Ground state of 3 logarithmic charges on the half-line x > −6 beside 2 fixed charges

3 classical unit charges move on the half-line x > −6, with the pair energy −ln|x − x′|. Each also has the energy U(x) = x − (1/2) ln|x + 6| − 2 ln|x|, from a uniform field, a charge 1/2 fixed at −6 and a charge 2 fixed at 0. Find the lowest energy E₀, and how many charges lie on each side of 0.

Bounds, including the cost of any other n, are rounded outwards (lower ones down, upper ones up). Gaps come from the printed bounds.

With the order fixed, and the number n of charges left of 0, every term is convex, so the energy lies above its tangent plane and a stationary point is that sector's minimum. Following Stieltjes, let y = Π(x − x_i). The force on x_i from the other mobile charges is y″/(2y′), and must equal U′ = 1 − (1/2)/(x + 6) − 2/x. So (x² + 6x)y″ + (−2x² − 7x + 24)y′ vanishes at all 3 zeros of y, and is a multiple of y. The leading power fixes the factor as −6x + λ, with λ still free.

Moving −6xy to the left leaves a tridiagonal eigenvalue problem for λ:
1 ↦ 6x
x ↦ 4x² − 7x + 24
x² ↦ 2x³ − 12x² + 60x
x³ ↦ −15x³ + 108x²
The leading minors of λ minus this matrix, by the three-term recursion, are
λ
λ² + 7λ − 144
λ³ + 19λ² − 300λ − 1728
λ⁴ + 34λ³ − 231λ² − 7740λ + 5184

The last has 4 real roots. Each gives a y with a different n, as isolating its zeros in interval arithmetic shows, so every sector is covered. Σx and E use the unrounded zeros.
λ | Σx | zeros | n | E, at least
−33.958 | 9.479 | 1.139, 2.809, 5.531 | 0 | −2.5549
−15.584 | 0.292 | −5.685, 1.689, 4.288 | 1 | −14.0044
0.658 | −7.829 | −5.804, −4.886, 2.861 | 2 | −21.0723
14.884 | −14.942 | −5.852, −5.198, −3.893 | 3 | −24.312503
Each sector attains its E, so −24.312503 ≤ E₀ ≤ −24.312502, with n = 3. Any other n costs at least 3.2 more. For n = 3, y ≈ x³ + 14.94x² + 73.43x + 118.4.

Cluster bounds, for comparison. Averaging over all subsets of m charges, E is 6/(m(m − 1)) times the mean energy of a subset in the weaker field tU, with t = (m − 1)/2. The same equation gives a subset's minimum. The last column is the gap per pair, relative to the unit coupling.
m | t | best positions | minimum | factor | lower bound | gap
2 | 1/2 | −5.804, −4.153 | −8.40824 | 3 | −25.225 | 30%